Two fermions and an impurity in a one-dimensional trap

Two identical fermions A of mass 4 and an atom B of mass 3 move on a continuous line, each in a harmonic trap with ħ = ω = 1. Pairs repel by gδ(x − x′), with g(AB) = 3. E is the second level of even parity of the internal motion, without the centre of mass's ½.

Bounds are rounded outwards (lower ones down, upper ones up). Gaps come from the printed numbers.

In mass-scaled coordinates this is a plane oscillator, where a pair of reduced mass μ makes a δ line of strength γ = g√μ: 3√(12/7) = 3.9279 for AB. Each ordering fills a wedge of angle φ, with cos²φ = 2 × (12/7)/4² = 3/14 (62.425°) for AAB and cos²φ = (12/7) × (12/7)/3² = 16/49 (55.150°) for ABA. Free levels are 3, 5, 5, 7, 7, 7, 9, 9, …, and hard cores on all three pairs give 3 + 180°/62.425° in AAB, so 5 ≤ E ≤ 5.884.

In the free states with (3, 1) and (1, 3) quanta along and across AA, √π V = 2 × 3.9279 × [[0.3518, −0.0090], [−0.0090, 0.5923]] ≈ [[2.764, −0.071], [−0.071, 4.653]], with eigenvalues 2.761 and 4.656, so first order estimates 5 + 2.761/√π = 6.558, beyond even the hard-core value.

Weinstein weakens each line by letting it act on only n Hermite modes. With G their free resolvent, each negative eigenvalue of 1/γ + G(ε) is a level lifted above ε. One mode for each line lifts this level by less than 0.01.

Rayleigh–Ritz with polynomials in each wedge's polar coordinates gives upper bounds. Gaps are relative to the shift from 5, about 0.648.
n | trial functions | lower | upper | gap | time
1 | hard cores | 5.00 | 5.89 | 137% | 40 ms
2 | hard cores | 5.22 | 5.89 | 103% | 50 ms
4 | 36 | 5.6475 | 5.6511 | 0.56% | 60 ms
8 | 78 | 5.6476010 | 5.6476031 | 0.00032% | 70 ms
16 | 170 | 5.64760281 | 5.64760297 | 2.5×10⁻⁵% | 0.12 s
So 5.64760281 ≤ E ≤ 5.64760297.

The same methods enclose the other low levels of this symmetry.
level | free | bounds (lower at n = 8) | all cores hard
lowest | 3 | [3.682854, 3.682856] | 1 + 180°/62.425° ≈ 3.883 in AAB
third | 5 | [6.288800, 6.288801] | 1 + 360°/62.425° ≈ 6.767 in AAB
fourth | 7 | [7.139477, 7.139478] | 1 + 360°/55.150° ≈ 7.528 in ABA
fifth | 7 | [7.618696, 7.618703] | 5 + 180°/62.425° ≈ 7.883 in AAB
sixth | 7 | [8.243517, 8.243521] | 3 + 360°/62.425° ≈ 8.767 in AAB

Scaling all couplings:
g(AB) | lower at n = 16 | upper
0.3 | 5.1453615 | 5.1453616
1.5 | 5.4891530 | 5.4891532
6 | 5.7553175 | 5.7553179
30 | 5.8563563 | 5.8563568